Replacing an exponential by a rational function for a Yukawa well in three dimensions

A particle in three dimensions has H = −∇² + V with V = −60e^(−r)/r (ħ²/2m = 1). E₀ is its lowest energy with angular momentum ℓ = 3. Enclose E₀ using only rational arithmetic for the lower bound.

Bounds are rounded outwards (lower ones down, upper ones up). Gaps and percentages come from the rounded numbers as printed.

Writing ψ = r³Yf(r), with Y a spherical harmonic, makes f a radial function in 9 dimensions, with ∇²f = f″ + 8f′/r and weight r⁸.

For real W(r), integrating ‖f′ + Wf‖² by parts gives H = A†A + U, with A = d/dr + W and U = V + div W − W², where div W = W′ + 8W/r (it is enough to treat f that vanish near r = 0). As A†A ≥ 0, E₀ ≥ inf U, and a number lies under U if the difference can be written with no negative term. Cutting the series of e^r makes the well deeper, so V may be replaced by a rational function under it.

With V ≥ −60/(r + r²) and W = 4(r + 2)/(r + 1),
  div W − W² = −4(4r³ + 8r² − 7r − 16)/(r(r + 1)²)
  r(r + 1)²(U + 79/4) = 15r³/4 + 15r²/2 − 49r/4 + 4 = (r − 3/5)²(15r/4 + 11) + (r − 1/5)² ≥ 0
so E₀ ≥ −79/4 = −19.75.

With V ≥ −60/(r + r² + r³/2) and W = (7r + 17)/(2(r + 1)),
  div W − W² = −(49r³ + 126r² − 75r − 272)/(4r(r + 1)²)
  r(r + 1)²(r² + 2r + 2)(U + 55/4) = 3r⁵/2 − r⁴ + 55r³/2 + 5r² − 39r + 16 = (r − 2/3)²(3r³/2 + r² + 169r/6 + 5971/216) + (3125/216)(r − 38/75)² ≥ 0
so E₀ ≥ −55/4 = −13.75.

Upper bound. With the true V, f = e^(−ar) has ⟨H⟩ = a² − 15a(2a/(2a + 1))⁸, least near a = 6.52. For a = 13/2, E₀ ≤ 169/4 − (195/2)(13/14)⁸ < −11.64.

So −13.75 ≤ E₀ ≤ −11.64, a gap of 5.0% of the kinetic energy (42.3). Numerically (uncertified) E₀ ≈ −11.717. On the same scale the lower bounds −19.75 and −13.75 miss it by 19% and 4.8%, and the upper by 0.18%.